Raising a 2-RDM bound without knowing the answer: 8 electrons in 7 orbitals of the molecule C=C(CC)CN

The molecule C₅H₁₁N (SMILES C=C(CC)CN, with its heavy atoms numbered from the left). Bond lengths in Å: C1–C2 1.32; C2–C5 1.51; C1–H7 1.08. We keep 8 electrons in 7 atom-centred combinations of RHF/6-31G orbitals, and freeze the other 40. They are 1 = sp(C2→C5), 2 = sp(C5→C2), 3 = sp(C1→H7), 4 = s(H7), 5 = sp(N), 6 = p(C1), 7 = p(C2).

H = Σ h_pq E_pq + ½ Σ (pq|rs)(E_pq E_rs − δ_qr E_ps), where E_pq = a_p†a_q + b_p†b_q, and a and b annihilate up and down electrons. Our bounds are for this finite model, defined by these rounded integrals, with h_pq = h_qp, (pq|rs) = (qp|rs) = (rs|pq) and all others zero. Repulsion integrals under 2 were replaced by their mean field. All energies are in millihartree.
h11 = −2788, h22 = −2534, h33 = −2676, h44 = −2179, h55 = −2278, h66 = −2457, h77 = −2553, h12 = −478, h13 = −49, h14 = 19, h15 = −7, h16 = −5, h17 = −27, h23 = 10, h24 = −15, h25 = 75, h26 = −2, h27 = −26, h34 = −427, h36 = −9, h37 = 1, h45 = 1, h46 = −2, h47 = −1, h57 = 25, h67 = −109
(11|11) = 826, (11|22) = 499, (11|33) = 314, (11|44) = 233, (11|55) = 213, (11|66) = 315, (11|77) = 625, (22|22) = 795, (22|33) = 231, (22|44) = 201, (22|55) = 290, (22|66) = 229, (22|77) = 373, (33|33) = 811, (33|44) = 499, (33|55) = 147, (33|66) = 602, (33|77) = 319, (44|44) = 821, (44|55) = 141, (44|66) = 373, (44|77) = 230, (55|55) = 729, (55|66) = 147, (55|77) = 194, (66|66) = 589, (66|77) = 332, (77|77) = 630
(12|12) = 14, (13|13) = 2, (17|17) = 70, (25|25) = 3, (27|27) = 3, (34|34) = 14, (36|36) = 66, (37|37) = 2, (46|46) = 4, (67|67) = 6
(11|12) = 16, (11|13) = −13, (11|14) = 7, (11|15) = −3, (11|16) = −2, (11|24) = −2, (11|25) = 8, (11|27) = 3, (11|34) = −5, (11|56) = −2, (11|57) = 3, (11|67) = −22, (22|12) = 16, (22|13) = −8, (22|14) = 3, (22|15) = −2, (22|17) = 3, (22|23) = −2, (22|24) = −3, (22|25) = 16, (22|26) = 2, (22|27) = 5, (22|56) = −3, (22|57) = −2, (22|67) = −7, (33|13) = −9, (33|23) = 7, (33|25) = 2, (33|67) = −20, (44|12) = 2, (44|13) = −5, (44|14) = −2, (44|23) = 4, (44|34) = 21, (44|45) = 2, (44|67) = −6, (55|12) = −3, (55|13) = −2, (55|15) = −3, (55|17) = 11, (55|26) = 2, (55|27) = 6, (55|36) = 4, (55|46) = 2, (55|57) = 4, (66|13) = −2, (66|15) = −2, (66|23) = 4, (66|25) = 2, (66|34) = −12, (66|67) = −13, (77|13) = −5, (77|14) = 4, (77|15) = −4, (77|24) = −2, (77|25) = 4, (77|34) = −6, (77|56) = −2, (77|57) = 4, (77|67) = −15
(16|17) = −6, (16|36) = −2, (17|25) = −2, (17|26) = 2, (17|27) = 4, (17|36) = 6, (17|37) = −3, (36|37) = −6, (36|46) = 3

We want a good lower bound on the energy E of the lowest singlet, and will compare with a trial state only at the end. The variational 2-RDM (two-electron reduced density matrix) lower bound, or bootstrap, is a semidefinite program. Its unknowns are the one- and two-body moments (expectation values), and it minimizes ⟨H⟩ under conditions that the true state meets. The moments that it finds, the minimizer, need not be those of any state. They can be taken real, and averaged over spin rotations. We start with the sum rules ⟨N⟩ = 8, ⟨E_pq N⟩ = 8⟨E_pq⟩ and ⟨S²⟩ = 0, and with ⟨O†O⟩ ≥ 0 for every O that removes two electrons (the P condition), adds two (Q) or moves one (G). At each step we try further conditions, going on to larger ones, up to a limit, if none gains much. We shortlist them by their results, and from that list keep the cheapest that gains at least two thirds as much as the best.

For orbital 1, say, n1 = E11, q1 = n1 − 1, S1 is its spin, and s1 projects on single occupation. Numbers are computed in floating point unless they are called proved. Proved bounds are rounded outwards. Unproved energies and gains can be off by 1 in their last digit, as we round them so that they add up. Working uses the printed numbers, an expectation value given without working uses the unrounded moments, and a 0 may be a small number rounded.

Step 1. P, Q and G give −13226.782. We show a few of the moments, rounded, in units of 10⁻⁴.
moment | meaning | minimizer
q3 | excess electrons in sp(C1→H7) | 1099
q4 | excess electrons in s(H7) | −1095
q6 | excess electrons in p(C1) | 587
q3q4 | excess electrons in sp(C1→H7) times excess electrons in s(H7) | −4129
q1q2 | excess electrons in sp(C2→C5) times excess electrons in sp(C5→C2) | −4023
q6q7 | excess electrons in p(C1) times excess electrons in p(C2) | −3188
S6·S7 | spin correlation of p(C1) and p(C2) | −5066
S3·S4 | spin correlation of sp(C1→H7) and s(H7) | −4370
S1·S2 | spin correlation of sp(C2→C5) and sp(C5→C2) | −4290
E43 | an electron from sp(C1→H7) to s(H7) | 9723
E21 | an electron from sp(C2→C5) to sp(C5→C2) | 9697
E21E76 | electrons from sp(C2→C5) to sp(C5→C2) and from p(C1) to p(C2) | 9431

Erdahl's T1 condition is ⟨O†O + OO†⟩ ≥ 0 for any sum O of products of three annihilators. The three-body terms cancel. T2 is like T1, but for products of a creator followed by two annihilators. The negative eigenvalues of the whole T1 matrix, over spin orbitals, add up to −999 in those units, with most weight on products of the orbitals 347 (8%), 126 (8%), 346 (7%) and 127 (7%). Those of T2 add up to −5501, led by 7†67 (3%), 6†67 (3%), 7†12 (3%) and 6†34 (3%).

To find the numbered tests, we scan thousands of simple inequalities at the minimizer, and pick a few that it breaks, favouring short ones with a large estimated gain.

(1) This tests the spins and occupations of sp(C1→H7), s(H7) and p(C2) with the T2 operators u = E74a3, v = E73a4 and w = E73a1, writing (u,v) for ⟨u†v + vu†⟩.
(u,u) = ⟨½ + ½ q3q4 − ½ q3q7 − ½ q4q7 − 2 S4·S7⟩ = 2396
(v,v) = ⟨½ + ½ q3q4 − ½ q3q7 − ½ q4q7 − 2 S3·S7⟩ = 3433
(w,w) = ⟨½ + ½ q1q3 − ½ q1q7 − ½ q3q7 − 2 S3·S7⟩ = 5502
(u,v) = ⟨−¼ − ¼ q3q4 + ¼ q3q7 + ¼ q4q7 − S3·S4 + S3·S7 + S4·S7⟩ = 2915
(u,w) = ⟨½ E31E43 − ½ E71E47⟩ = 206
(v,w) = ⟨½ E41q3 − ½ E41q7⟩ = −53
For O = 14u − 12v − w, (O,O) = 196(2396) + 144(3433) + 5502 − 336(2915) − 28(206) + 24(−53) = −17010, which is impossible.

Braces limit O to some orbitals. Three sets in braces give the orbitals for each of O's three factors. Doublet or quartet limits O to that spin. We can ask that a few orbitals have a positive reduced density matrix, with only the electron numbers and spins that the other orbitals can complete. Its higher moments are new unknowns, shared with any other condition on those orbitals.
A condition's cost is its number of Lagrange multipliers: one for an equation or inequality, and r(r + 1)/2 for each spin block with r rows, which makes 3724 for P, Q and G. Its least eigenvalue is that of its matrix at the current minimizer, in the moments' units, with a row for each distinct product of operators. Its gain is the rise in the bound when we add it and solve again. A density matrix has a row for each allowed state. Higher moments are chosen to make the least eigenvalue as large as possible, even where kept conditions share them.
To search for good orbitals for a type of condition, we estimate the gains of many choices, solve with up to three of the most promising, and list the best. Other candidates may just take the orbitals of a numbered test. In all we solve with 12 conditions, and list 6.
condition | cost | least eigenvalue | gain
(1) with any coefficients | 6 | −53 | 0.333
T2 on {1,2} | 39 | 12 | 0.000
T1 on {6}{3,4}{1,2,3} | 81 | −17 | 0.712
density matrix of {3,4,7} | 105 | −2.2 | 0.675
quartet T2 on {2,3,4,7}†{3,6,7}{4,6,7} | 300 | −19 | 0.661
density matrices of {2,6,7}, {3,4,7} and {3,6,7} | 315 | −2.2 | 0.859
We keep T1 on {6}{3,4}{1,2,3}, and the bound rises to −13226.070.

Step 2. From here on we mostly pick moments that have changed a lot, or that a test below depends on.
moment | meaning | last minimizer | minimizer
S1·S4 | spin correlation of sp(C2→C5) and s(H7) | −3 | 15
S3·S6 | spin correlation of sp(C1→H7) and p(C1) | 257 | 221
S4·S7 | spin correlation of s(H7) and p(C2) | 262 | 224
E76 | an electron from p(C1) to p(C2) | 9213 | 9228
E63² | a pair from sp(C1→H7) to p(C1) | −69 | −140

The negative eigenvalues of T1 add up to −765, led by 126 (9%), 127 (7%), 347 (6%) and 267 (6%). Those of T2 add up to −4096, led by 7†12 (3%), 7†67 (3%), 6†67 (3%) and 6†12 (3%).

We solve with 11 conditions, and list 5.
condition | cost | least eigenvalue | gain
quartet T2 on {1,2,6}†{1,6,7}{2,6,7} | 171 | −10 | 0.139
T1 on {1,2,6,7} | 220 | −19 | 0.463
density matrices of {1,6,7}, {2,6,7} and {3,4,7} | 315 | −1.3 | 0.423
T2 on {1,6,7} | 423 | −10 | 0.047
T1 on {1,2}{2,3,5}{2,5,6,7} | 735 | −25 | 1.189
We keep T1 on {1,2}{2,3,5}{2,5,6,7}, and the bound rises to −13224.881.

Step 3. The unit is now 10⁻⁵.
moment | meaning | last minimizer | minimizer
q7 | excess electrons in p(C2) | −5395 | −5245
q6q7 | excess electrons in p(C1) times excess electrons in p(C2) | −32005 | −32236
S1·S7 | spin correlation of sp(C2→C5) and p(C2) | 2476 | 1789
S2·S6 | spin correlation of sp(C5→C2) and p(C1) | 2424 | 1721
E21 | an electron from sp(C2→C5) to sp(C5→C2) | 96991 | 97080

The negative eigenvalues of T1 add up to −5634, led by 677 (7%), 667 (7%), 467 (5%) and 134 (5%). Those of T2 add up to −30040, led by 6†34 (3%), 7†34 (3%), 4†67 (2%) and 7†12 (2%).

(2) X = q6 + q7, the electrons in p(C1) and p(C2) less 2, takes integer values, so X² ≥ X.
⟨X⟩ = ⟨q6 + q7⟩ = 5917 + (−5245) = 672
⟨X²⟩ = ⟨2 − s6 − s7 + 2 q6q7⟩ = 200000 − 67528 − 67436 + 2(−32236) = 564
⟨½X(X − 1)⟩ = ½(564) − ½(672) = −54, which is impossible.

We solve with 15 conditions, and list 8.
condition | cost | least eigenvalue | gain
(2) alone | 1 | – | 0.020
density matrix of {6,7} | 15 | −6.7 | 0.020
density matrix of {3,4,7} | 105 | −6.7 | 0.205
T1 on {1,2,6,7} | 220 | −82 | 0.125
T1 on {3,6}{4,7}{3,4,5,6} | 289 | −132 | 0.432
density matrices of {1,3,4}, {2,3,4}, {3,4,7} and {5,6,7} | 420 | −7.5 | 0.734
T2 on {1,3,4} | 423 | −37 | 0.015
quartet T2 on {2,3,4,6,7}†{3,4,6}{2,4,6,7} | 1035 | −164 | 0.800
We keep the density matrices of {1,3,4}, {2,3,4}, {3,4,7} and {5,6,7}, and the bound rises to −13224.147.

Step 4. The unit is now 10⁻⁴.
moment | meaning | last minimizer | minimizer
S1·S3 | spin correlation of sp(C2→C5) and sp(C1→H7) | −22 | −40
S1·S4 | spin correlation of sp(C2→C5) and s(H7) | 9 | 25
S2·S3 | spin correlation of sp(C5→C2) and sp(C1→H7) | 10 | 25
E25 | an electron from sp(N) to sp(C5→C2) | −1480 | −1484
E43 | an electron from sp(C1→H7) to s(H7) | 9730 | 9734

The negative eigenvalues of T1 add up to −569, led by 467 (7%), 134 (6%), 367 (6%) and 677 (6%). Those of T2 add up to −2818, led by 7†12 (3%), 6†12 (3%), 7†67 (3%) and 1†67 (2%).

We solve with 18 conditions, and list 9.
condition | cost | least eigenvalue | gain
density matrix of {1,2,3} | 105 | −0.14 | 0.013
T1 on {1,3,6,7} | 220 | −6.1 | 0.112
density matrices of {1,2,3}, {1,2,4}, {1,2,5} and {1,2,6} | 420 | −0.42 | 0.139
T2 on {1,2,3} | 423 | 0.71 | 0.000
density matrix of {1,2,6,7} | 902 | −0.38 | 0.310
quartet T2 on {1,2,3,4,5,6,7}†{3,6,7}{4,6,7} | 903 | −9.9 | 0.070
quartet T2 on {2,3,4,6,7}†{3,4,6}{2,4,6,7} | 1035 | −12 | 0.197
T1 on {1,2,3,4,6,7} | 2695 | −24 | 1.048
T2 on {1,3,4,6,7}†{3,6,7}{3,4,6,7} | 3315 | −21 | 0.202
We keep T1 on {1,2,3,4,6,7}, and the bound rises to −13223.099.

Step 5.
moment | meaning | last minimizer | minimizer
S1·S3 | spin correlation of sp(C2→C5) and sp(C1→H7) | −40 | −11
S1·S4 | spin correlation of sp(C2→C5) and s(H7) | 25 | −2
S2·S3 | spin correlation of sp(C5→C2) and sp(C1→H7) | 25 | −2
E21 | an electron from sp(C2→C5) to sp(C5→C2) | 9708 | 9714
E43 | an electron from sp(C1→H7) to s(H7) | 9734 | 9739

The negative eigenvalues of T1 add up to −86, led by 127 (9%), 126 (8%), 346 (7%) and 677 (5%). Those of T2 add up to −645, led by 1†12 (4%), 2†12 (4%), 7†12 (3%) and 4†34 (3%).

We solve with 10 conditions, and list 6.
condition | cost | least eigenvalue | gain
density matrices of {1,2,3}, {1,2,4}, {1,2,5} and {1,2,6} | 420 | 0 | 0.000
density matrix of {2,3,4,6} | 902 | −0.03 | 0.046
T1 on {1,2,3,5,6,7} | 2695 | −5.2 | 0.162
all of T1 | 6958 | −5.9 | 0.323
quartet T2 | 10878 | −7.3 | 0.300
T2 on {1,2,3,4,6,7}†{1,3,4,6,7}{1,2,3,4,6,7} | 26250 | −16 | 0.283
The last addition has cut the gain of the density matrices of {1,2,3}, {1,2,4}, {1,2,5} and {1,2,6} from 0.139 to 0.000. We keep all of T1, and the bound rises to −13222.776.

We stop here, as the conditions' gains have become small next to their total so far.

How much is still missing? The bound has risen by 4.006, while the sum of T2's negative eigenvalues, in units of 10⁻⁴, has gone from −5501 to −301. But that sum can't see what T2 itself misses, so a small one doesn't mean a small gap. To know, we need an upper bound.
A configuration lists the number of electrons in each orbital. The upper bound comes from a trial state, here the lowest singlet eigenvector, at −13222.301. Its main configurations, with their weights rounded down, are 1111211 22.1%, 1120211 10.1%, 2011211 8.1%, 0211211 7.7%, 1111220 6.1%, 1102211 5.8%. So the gap was 4.481 and is now 0.475, with 89% of it closed.

T2′ extends T2 by letting each of its two squares add its own single annihilators, on any of the same orbitals, to O.
These five additions cost 10889. Leaving out each addition in turn would lose 0.000, 0.000, 0.000, 0.000 and 0.323. So T1 on {1,2,3,4,6,7}, for one, could now be dropped. For comparison, P, Q and G would leave 0.042 with all of T2′ at a cost of 74781.

For the conditions that we kept, the Lagrange multipliers write H as a constant plus terms with nonnegative expectation values (a sum-of-squares certificate, too long to print). Rounding them and the trial state, checking in exact arithmetic and rounding the result outwards proves −13222.776 ≤ E ≤ −13222.300.
Evaluating the certificate in the trial state shows where the remaining gap is, rounded so as to add up: 0.001 in P, 0.016 in Q, 0.260 in G, 0.002 in the density matrices of {1,3,4}, {2,3,4}, {3,4,7} and {5,6,7} and 0.196 in all of T1. The other conditions have under 0.001 each.